10 repelling beads joined by 11 springs

Classical beads a to j move in a plane. Each of the springs ab, ae, bc, cd, cf, de, fg, fj, gh, hi, ij has the energy r²/2, and each of the 45 pairs of beads adds 1/r, r being their distance. Springs can cross. Enclose the lowest energy E₀.

Bounds are rounded outwards (lower ones down, upper ones up), the best c down, and energies in other dimensions up. Unless stated otherwise, gaps come from the printed bounds.

For any w > 0, 1/r ≥ m(w) − wr²/2 with m = (3/2)w^(1/3), and equality at w = 1/r³. Giving each pair a weight w leaves Σ m(w) plus a quadratic form in the positions, with the matrix Ω = L − L(w), where L is the springs' graph Laplacian and L(w) that of the weights. So Ω ⪰ 0 proves E₀ ≥ Σ m(w).

Equal weights. The degrees are 2, 2, 3, 2, 2, 3, 2, 2, 2, 2, and det(λ − L) = λ(λ − 2)(λ² − 5λ + 1)(λ² − 5λ + 5)³. Its lowest nonzero root, 0.2087, must cover the eigenvalue 10w of L(w), so w = 0.02087 and E₀ ≥ 18.58.

Paths. There are 11, 14, 8, 8, 4 pairs at graph distances D = 1, 2, 3, 4, 5. Try w = c/D³. By Cauchy–Schwarz a pair's r² is at most D times the sum of r² along a shortest path, so it loads each spring there by c/D², shared equally among such paths. The loads, divided by c, are
cf: 1 + 4/4 + 8/9 + 8/16 + 4/25 = 3.5489
bc cd fg fj: 1 + 3/4 + 3/9 + 4/16 + 2/25 = 2.4133
ab de gh ij: 1 + 2/4 + 1/9 + 2/16 + 2/25 = 1.8161
ae hi: 1 + 2/4 = 1.5
Loads up to 1 keep Ω ⪰ 0, so c ≈ 0.2818. The unrounded c gives m ≈ 0.9834, 0.4917, 0.3278, 0.2458, 0.1967 and E₀ ≥ 23.07. Testing Ω directly allows c = 0.3999, for 25.93.

Free weights. E is convex in the Gram matrix of the beads, so its minimum in 9 dimensions is easy to find, and its unrounded distances give the best w, here rounded down.
pairs | D | r | w | m | r in 2D
ab de gh ij | 1 | 1.226 | 0.543 | 1.2237 | 1.23
ae hi | 1 | 1.157 | 0.645 | 1.2960 | 1.16
bc cd fg fj | 1 | 1.375 | 0.384 | 1.0903 | 1.37
cf | 1 | 1.685 | 0.208 | 0.8887 | 1.69
ac ce fh fi | 2 | 2.351 | 0.0769 | 0.6379 | 2.35
ad be gi hj | 2 | 1.861 | 0.155 | 0.8058 | 1.86
bd gj | 2 | 1.693 | 0.206 | 0.8859 | 1.69
bf cg cj df | 2 | 2.895 | 0.0412 | 0.5181 | 2.90
af ch ci ef | 3 | 4.007 | 0.0155 | 0.3740 | 4.01
bg bj dg dj | 3 | 4.033 | 0.0152 | 0.3716 | 3.86–4.21
ag aj bh bi dh di eg ej | 4 | 5.151 | 0.00731 | 0.2911 | 5.06–5.25
ah ai eh ei | 5 | 6.297 | 0.004 | 0.2381 | 6.25–6.36
Ω has the diagonal 0.542, 0.626, 1.757, 0.626, 0.542, 1.757, 0.626, 0.542, 0.542, 0.626, and exact elimination finds only the positive pivots 0.542, 0.240, 0.482, 0.07, 0.008, 0.411, 0.213, 0.003, 0.009. So E₀ ≥ 28.619. Weights of 14 digits (<0.01 s) give 28.6308, and with the best of 150 descents in 2D,
28.6308 ≤ E₀ ≤ 28.6346.

Relative to the upper bound, the gap is 35% with equal weights, 19% with paths, 9.4% with the best c and 0.013% with free weights. The relaxed optimum spans 3 dimensions (numerically), with Σx² = 55.2, 2.10, 2.10 along its principal axes. The trial has Σx² = 55.3, 4.19. Of the gap, from unrounded values, 0.1% is the quadratic form Ω, and the tangents lose 99.9%, led by the rows of bg (76.5%), ag (21.1%) and ah (1.8%). The best energies found in 1D (33.3784) and in 3D (28.6309) obey the same bound.